Limits on short-range order in an alloy on the layered tetragonal lattice

The infinite layered tetragonal lattice consists of the integer points (x, y, z), with metric R² = 2x² + 2y² + 3z². A fraction θ of the sites hold solute atoms (n = 1), and the rest host atoms (n = 0). Each symmetry class of pairs has a mean P = ⟨nᵢnⱼ⟩ and a Warren–Cowley parameter α = (P − θ²)/(θ − θ²).

class | R² | example | pairs per site
1 | 2 | (0,0,0) to (1,0,0) | 2
2 | 3 | (0,0,0) to (0,0,1) | 1
3 | 4 | (0,0,0) to (1,1,0) | 2

Bound α₃ from both sides, over all arrangements with (θ, α₁, α₂) = (2/5, 0.2, 0.7), (1/2, −0.25, −0.35), (2/5, −0.6, −0.35) or (1/6, 0.25, 0).

An inequality that holds in every state of a small cluster can be averaged over all the cluster's symmetry images. That makes it a linear constraint on the moments (θ, P₁, P₂, P₃) in any configuration, periodic or not. Below, a, b, c, … are the values on a cluster's sites, in order, and brackets give the classes of their pairs. Coexisting domains of periodic structures attain any weighted mean of their moments.

For (2/5, 0.2, 0.7), P = (4 + 6α)/25.
Trivially P₁ ≥ 0, so α₁ ≥ −2/3. Let I be solute atoms only at (0,0,0), with periods (1,1,1), (1,−1,1), (−1,1,1) (4-site cell, space group I4/mmm), with moments (1/4, 0, 0, 0). Let II be solute atoms only where x + y ≡ 0 mod 2 (2-site cell, space group P4/mmm), with moments (1/2, 0, 1/2, 1/2). The mixture (2/5) I + (3/5) II attains it.
On the pair a (0,0,0), b (1,0,0) [in class 1], L₁ = ⟨b(1−a)⟩ = θ − P₁ ≥ 0.
P₁ = θ − L₁ ≤ 2/5, so α₁ ≤ 1. Let III be the pure host, with moments (0, 0, 0, 0). Let IV be the pure solute, with moments (1, 1, 1, 1). The mixture (3/5) III + (2/5) IV attains it.

Now fix α₁ = 0.2, so that P₁ = 26/125.
Trivially P₂ ≥ 0, so α₂ ≥ −2/3. Let V be solute atoms only where x + y + z ≡ 0 mod 2 (2-site cell, space group I4/mmm), with moments (1/2, 0, 0, 1/2). Let VI be solute atoms only where z ≡ 0 mod 2 (2-site cell, space group P4/mmm), with moments (1/2, 1/2, 0, 1/2). The mixture (2/5) I + (23/125) V + (52/125) VI attains it.
On (0,0,0), (0,0,1) [in class 2], L₂ = ⟨b(1−a)⟩ = θ − P₂ ≥ 0.
P₂ = θ − L₂ ≤ 2/5, so α₂ ≤ 1. The mixture (51/125) III + (48/125) II + (26/125) IV attains it.

Now fix α₂ = 0.7, so that P₁ = 26/125 and P₂ = 41/125.
On the right triangle a (0,0,0), b (1,0,0), c (0,1,0) [ab, ac in class 1; bc in 3], the integer N = b+c−a has ⟨N⟩ = θ and ⟨N²⟩ = 3θ − 4P₁ + 2P₃, so N(N−1) ≥ 0 gives L₃ = θ − 2P₁ + P₃ ≥ 0.
P₃ = 2P₁ + L₃ − θ ≥ 2/125, so α₃ ≥ −3/5. Let VII be solute atoms only where y + z ≡ 0 mod 2 (2-site cell, space group Cmmm), with moments (1/2, 1/4, 0, 0). Let VIII be solute atoms only where y ≡ 0 mod 2 (2-site cell, space group Pmmm), with moments (1/2, 1/4, 1/2, 0). The mixture (27/125) III + (18/125) VII + (78/125) VIII + (2/125) IV attains it.
On (0,0,0), (1,1,0) [in class 3], L₄ = ⟨a(1−b)⟩ = θ − P₃ ≥ 0.
P₃ = θ − L₄ ≤ 2/5, so α₃ ≤ 1. The mixture (51/125) III + (18/125) V + (6/25) II + (26/125) IV attains it. These bounds on α₃ span 96% of a lone pair's range, −2/3 to 1.

For (1/2, −0.25, −0.35), P = (1 + α)/4, so P₁ = 3/16 and P₂ = 13/80.
On the sites of L₃, (a+b+c−1)(a+b+c−2) ≥ 0 gives L₅ = 1 − 3θ + 2P₁ + P₃ ≥ 0.
P₃ = 3θ + L₅ − 1 − 2P₁ ≥ 1/8, so α₃ ≥ −1/2. The mixture (1/4) II + (27/40) VII + (3/40) VIII attains it.
P₃ = θ − L₄ ≤ 1/2, so α₃ ≤ 1. The mixture (13/80) III + (5/8) V + (1/20) VI + (13/80) IV attains it. These bounds on α₃ span 75% of a lone pair's range, −1 to 1.

For (2/5, −0.6, −0.35), P = (4 + 6α)/25, so P₁ = 2/125 and P₂ = 19/250.
On the square a (0,0,0), b (1,0,0), c (0,1,0), d (1,1,0) [ab, ac, bd, cd in 1; ad, bc in 3], N = a+b+c+d has ⟨N⟩ = 4θ and ⟨N²⟩ = 4θ + 8P₁ + 4P₃, so (N−1)(N−2) ≥ 0 gives L₆ = 1 − 4θ + 4P₁ + 2P₃ ≥ 0.
P₃ = (4θ + L₆ − 1 − 4P₁)/2 ≥ 67/250, so α₃ ≥ 9/20. The mixture (2/5) I + (48/125) V + (19/125) II + (8/125) VII attains it.
P₃ = θ − L₄ ≤ 2/5, so α₃ ≤ 1. The mixture (27/125) III + (81/125) V + (3/25) II + (2/125) IV attains it. These bounds on α₃ span 33% of a lone pair's range, −2/3 to 1. They rule out α₃ = 0.

For (1/6, 0.25, 0), P = (1 + 5α)/36, so P₁ = 1/16 and P₂ = 1/36.
Trivially P₃ ≥ 0, so α₃ ≥ −1/5. The mixture (7/12) III + (1/6) I + (7/36) VII + (1/18) VIII attains it.
P₃ = θ − L₄ ≤ 1/6, so α₃ ≤ 1. The mixture (25/36) III + (5/24) V + (5/72) VI + (1/36) IV attains it. These bounds on α₃ span 100% of a lone pair's range, −1/5 to 1.

The searches whose results were kept took under 0.01 s, with candidate clusters and inequalities already listed.